A spin glass with unequal bonds on the kagome lattice, repeating every 18 sites

The infinite kagome lattice consists of the integer points (x, y) with x and y not both even, with metric R² = x² + xy + y². Spins σ = ±1 have H = −Σ J σσ′, with bonds on the pairs at R² = 1. The couplings have periods (6,0) and (0,4). A cell's sites are a (1,0), b (3,0), c (5,0), d (0,1), e (1,1), f (2,1), g (3,1), h (4,1), i (5,1), j (1,2), k (3,2), l (5,2), m (0,3), n (1,3), o (2,3), p (3,3), q (4,3), r (5,3). Two letters name a bond, which may cross into the next cell. Unless listed, J = 1.

Sample 1: J = −1 on bq, ci, mn, pq; J = −2 on il; J = 2 on ao, gk; J = −3 on ko, op, qr; J = 3 on bf, bp, ch, cr, de, ej, jm.
Sample 2: J = −1 on gk, hk; J = −2 on de, lq, op, pq; J = 2 on hi; J = 3 on ao, bg, ch, ci, cr, gh, ko, no.
Sample 3: J = −1 on di, ef, ej; J = −2 on hk, no; J = 2 on ad, gh, mn, pq; J = −3 on ao; J = 3 on ae, ch, jm, op.
Sample 4: J = −1 on bf, ej, jm, kp; J = −2 on il, mr; J = 2 on bg, ch, ci, cr, fj, ko, mn, qr; J = −3 on ef; J = 3 on ao, de, lq, op, pq.

Bound each sample's ground-state energy per cell, E₀, over all configurations of the infinite lattice.

Per cell, E = −S + 2W, where S is the sum of the strengths |J|, and W is that sum over the broken (positive) terms. A loop with a negative product of J is frustrated: it must break a bond. If such loops are weighted so that those through each term add to at most its strength, their total weight is at most W. Those tried here repeat no letter, and loops must close in the infinite lattice.

Sample 1 has S = 59. Its shortest candidates have 3 terms (chi, dil, jmn, lqr), and the best weights give W ≥ 4. Breaking ci, di, jn, lq in every cell would pay for these, but gives aefbpo no break. Allowing up to 6, 7 terms (6, 28 candidates) gives 5, 6.
The certificate puts weight 1 on chi, dil, jmn, lqr, adefbpo, aejfbpo. So E₀ ≥ −59 + 2·6 = −47.
Setting σ = −1 only on a, l, n, o, q breaks ad, ae, ci, dl, jn, lr, so W = 6 and E₀ = −47. The shortest loops proved 67% of W. A ground state can break terms with spare strength only at zero density, and here these are an, bf, bg, bp, bq, ch, cm, cr, de, ej, fg, gh, gk, hk, il, jm, ko, kp, mr, no, op, pq, qr.

Sample 2 has S = 57. Its shortest candidates have 3 terms (ade, bpq, kop, lqr), and the best weights give W ≥ 4. Breaking ad, bp, kp, lr in every cell would pay for these, but gives fgkonj no break. Allowing up to 6, 7, 8 terms (8, 26, 68 candidates) gives 5, 16/3, 6.
The certificate puts weight 1 on ade, bpq, kop, lqr, bfejnokg, fghkonmj. So E₀ ≥ −57 + 2·6 = −45.
Setting σ = −1 only on e, j, k, m, n, o, q, r, and reversing all spins with each step of (0,4), breaks ae, bp, ef, fj, kp, lr, so W = 6 and E₀ = −45. The shortest loops proved 67% of W. Strength is spare on an, ao, bg, ch, ci, cm, cr, de, di, dl, gh, hi, il, lq, mr, no, op, pq.

Sample 3 has S = 52. Its shortest candidates have 3 terms (dil, ghk), and the best weights give W ≥ 2. Breaking di, gk in every cell would pay for these, but gives dejmrl no break. Allowing up to 6 terms (6 candidates) gives 4.
The certificate puts weight 1 on ghk, adicmn, dejmrl, hilqpk. So E₀ ≥ −52 + 2·4 = −44.
Setting σ = −1 only on b, c, f, g, h, i, j, m, n, and reversing all spins with each step of (0,4), breaks cm, gk, il, mr, so W = 4 and E₀ = −44. The shortest loops proved 50% of W. Strength is spare on ad, ae, ao, bf, bg, bp, bq, ch, cr, ef, fg, fj, gh, jm, jn, ko, mn, no, op, pq, qr.

Sample 4 has S = 58. Its shortest candidates have 3 terms (bfg, cmr, dil, jmn, kop), and the best weights give W ≥ 5. Breaking bf, cm, di, jm, kp in every cell would pay for these, but gives aefgbpo no break. Allowing up to 6, 7 terms (6, 21 candidates) gives 5, 6.
The certificate puts weight 1 on bfg, cmr, dil, jmn, kop, hilqpok. So E₀ ≥ −58 + 2·6 = −46.
Setting σ = −1 only on f, j, l, m, n, o, p, q, r, and reversing all spins with each step of (6,0) or (0,4), breaks cm, di, fg, jm, ko, so W = 6 and E₀ = −46. The shortest loops proved 83% of W. Strength is spare on ad, ae, an, ao, bg, bp, bq, ch, ci, cr, de, ef, ej, fj, gh, gk, lq, lr, mn, mr, no, op, pq, qr.

All this took 0.3 s, with the cell's loops already listed.